A Coulomb centre in an anisotropic trap

A particle in three dimensions has H = p₁² + p₂² + (9/4)p₃² − 1/r + y²/4 + 4z², with ħ = 1 and momenta p₁, p₂, p₃ along x, y, z. Enclose its lowest energy E₀.

Bounds are rounded outwards (lower ones down, upper ones up). Gaps and percentages come from the rounded numbers as printed.

Split the coefficient of pᵢ² as sᵢ² + tᵢ². Expanding Σ‖(sᵢ∂ᵢ + κxᵢ/r)ψ‖² ≥ 0 gives Σsᵢ²pᵢ² ≥ (κ/r)Σsᵢ(1 − xᵢ²/r²) − κ², and the last sum is at least that of the two smallest sᵢ, so κ can be set to cancel the Coulomb term. The rest of each kinetic term goes to the trap, as t²p² + w²x² ≥ tw.

All of the kinetic energy: s = (1, 1, 3/2) needs κ = 1/(1 + 1) = 1/2, so E₀ ≥ −1/4 = −0.25.

One share for all axes: s = (3/5, 3/5, 9/10) leaves t = (4/5, 4/5, 6/5), and needs κ = 1/(3/5 + 3/5) = 5/6, so E₀ ≥ −25/36 + 2/5 + 12/5 = 379/180 > 2.10.

A share for each axis: s = (1, 4/5, 15/26) leaves t = (0, 3/5, 18/13), and needs κ = 1/(15/26 + 4/5) = 130/179, so E₀ ≥ −16900/32041 + 3/10 + 36/13 > 2.54.

A radial state sees the averages over the axes, (17/12)(−∇² + V) with V = r² − 12/(17r); call the bracket's lowest level ε. The state ψ = e^(−a²r²/2) has ⟨rⁿ⁺²⟩/⟨rⁿ⟩ = (n + 3)/(2a²) and ⟨r⟩ = 2/(√π·a), and kinetic energy 3a²/2. So ⟨−∇² + V⟩ = 3a²/2 + 3/(2a²) − 24a/(17√π), which has a minimum near a = 1.07, and a = 11/10 gives ε ≤ 363/200 + 150/121 − 132/(85√π) < 2.18. Hence, from the unrounded value, E₀ ≤ (17/12)ε ≤ 418897/96800 − 11/(5√π) < 3.09.

So 2.54 ≤ E₀ ≤ 3.09, a gap of 26% of the kinetic energy (2.11). Numerically (uncertified) E₀ ≈ 2.755. On the same scale the lower bounds −0.25, 2.10 and 2.54 miss it by 142%, 31% and 10%, and the upper by 16%.